Entropy of a four-state model with anisotropic exclusions on the square lattice

Each site of the infinite square lattice is in one of the states a, b, c, d. Neighbours along x may not form the pairs ad, bb, cc or dd, and neighbours along y may not form the pairs aa, ab, bd, cc or dd, in either order. All allowed configurations have weight 1. Bound κ = lim Z^(1/N), where Z sums these weights on a rectangle of N sites with free boundaries. The entropy per site is ln κ.

Bounds are rounded outwards (lower ones down, upper ones up). Gaps and percentages come from the printed numbers.

Let λₙ and μₙ be the growth factors of Z per row on an open strip and on a cylinder, with rows of n sites along x. Building Z column by column instead uses a matrix S that is symmetric, because the weights are mirror symmetric. Rayleigh's principle for S, with half of a strip as trial vector, gives κ^(n−m) ≥ λₙ/λₘ for odd m < n, and tr Sⁿ gives κⁿ ≤ μₙ for even n (Calkin–Wilf).

Each growth factor is the top eigenvalue of a transfer matrix T. Rows equivalent under spatial symmetry form one class, as do those joined by a slash, which continue alike. Entry (i, j) sums the weights of all rows of class j that can follow one of class i. Rows that are forbidden, or that nothing can follow, are left out.

Strip of 1, on a, b, c, d: T = [0 0 1 1; 0 1 1 0; 1 1 0 1; 1 0 1 0] has the characteristic factor x² − x − 3, so λ₁ = (1 + √13)/2 ≈ 2.3028.
Strip of 2, on aa, ab, ac, bc, bd, cd: T = [0 0 0 0 0 2; 0 0 0 1 1 1; 0 0 1 1 1 1; 0 1 1 1 1 1; 0 1 1 1 0 0; 1 1 1 1 0 1] maps (4, 5, 7, 8, 5, 8) to (16, 21, 28, 33, 20, 32), so 16/4 ≤ λ₂ ≤ 21/5. Numerically, λ₂ ≈ 4.0567. Closing it changes nothing, so μ₂ = λ₂.
Cylinder of 3, on aab/aac, abc, bcd: T = [0 0 2; 0 1 2; 2 2 1] has the characteristic factor x³ − 2x² − 7x + 4, so μ₃ ≈ 3.6262.
Cylinder of 4, on aaaa, aaab, aaac, aabc, abab, abac, abcb, abdb, abdc, acac, acbc, acdc, bcbc, bcbd, bcdc, bdbd, bdcd, cdcd: T = [0 0 0 0 0 0 0 0 0 0 0 0 0 0 0 0 0 2; 0 0 0 0 0 0 0 0 0 0 0 0 0 0 1 0 1 1; 0 0 0 0 0 0 0 0 0 0 0 1 0 0 1 0 1 1; 0 0 0 0 0 0 0 0 1 0 0 1 0 0 1 0 1 1; 0 0 0 0 0 0 0 0 0 0 0 0 1 2 0 1 2 1; 0 0 0 0 0 0 0 0 0 0 1 0 1 2 1 1 1 0; 0 0 0 0 0 0 1 1 2 0 0 1 0 1 1 1 2 1; 0 0 0 0 0 0 1 1 2 0 0 1 1 1 0 0 0 0; 0 0 0 1 0 0 1 1 1 0 1 0 1 1 1 0 0 0; 0 0 0 0 0 0 0 0 0 1 2 2 1 2 2 1 0 1; 0 0 0 0 0 1 0 0 2 1 2 2 1 1 2 0 1 1; 0 0 1 2 0 0 1 1 0 1 2 2 1 1 2 0 0 1; 0 0 0 0 1 2 0 2 4 1 2 2 1 0 2 1 2 1; 0 0 0 0 1 2 1 1 2 1 1 1 0 1 0 0 0 0; 0 1 1 2 0 1 1 0 2 1 2 2 1 0 2 0 1 1; 0 0 0 0 1 2 2 0 0 1 0 0 1 0 0 0 0 0; 0 1 1 2 1 1 2 0 0 0 1 0 1 0 1 0 0 0; 1 2 2 4 1 0 2 0 0 1 2 2 1 0 2 0 0 1] maps (9, 11, 15, 17, 19, 21, 28, 18, 22, 43, 46, 47, 58, 26, 52, 18, 26, 53) to (106, 131, 178, 200, 233, 252, 338, 221, 267, 514, 561, 565, 699, 313, 623, 218, 312, 648), so 200/17 ≤ μ₄ ≤ 221/18. Numerically, μ₄ ≈ 12.060.

Each eigenvalue lies between a Rayleigh quotient and the largest ratio (Tv)ᵢ/vᵢ of a positive vector (Collatz–Wielandt), and what follows uses those enclosures unrounded, or the exact values. The table takes the best m, and gives the least gap so far in ln κ over the entropy, Δ ≈ 0.61 per site. The time at n = 5 includes finding μ₅.
n | m | κ ≥ | κ ≤ | gap/Δ | time
2 | 1 | 1.7616 | 2.0142 | 22% | <0.01 s
3 | 1 | 1.7803 | – | 20% | <0.01 s
4 | 3 | 1.8035 | 1.8636 | 5.4% | <0.01 s
5 | 3 | 1.8107 | – | 4.7% | 0.02 s
6 | 5 | 1.8203 | 1.8450 | 2.2% | 0.07 s
7 | 5 | 1.8237 | – | 1.9% | 0.08 s
8 | 7 | 1.8291 | 1.8409 | 1.1% | 2 s
9 | 7 | 1.8308 | – | 0.90% | 3 s

Parity matters here: μ₃^(1/3) = 1.536 is below κ. The trial vector may also weight the states a, b, c, d along each side of the strip: (1, 1, 2, 1) lifts √(λ₃/λ₁) from 1.7803 to 1.7908, and (1, 1, 50, 1) lifts √(λ₅/λ₃) from 1.8107 to 1.8358. Strips and cylinders with rows along y give 1.816 ≤ κ ≤ 1.850 up to n = 6.

Altogether 1.8358 ≤ κ ≤ 1.8409, so 0.6074 ≤ ln κ ≤ 0.6103. Averaging each interaction independently, like Pauling, gives κ ≈ 4 × 11/16 × 9/16 = 1.5469, whose logarithm lies 28% of Δ below the lower bound.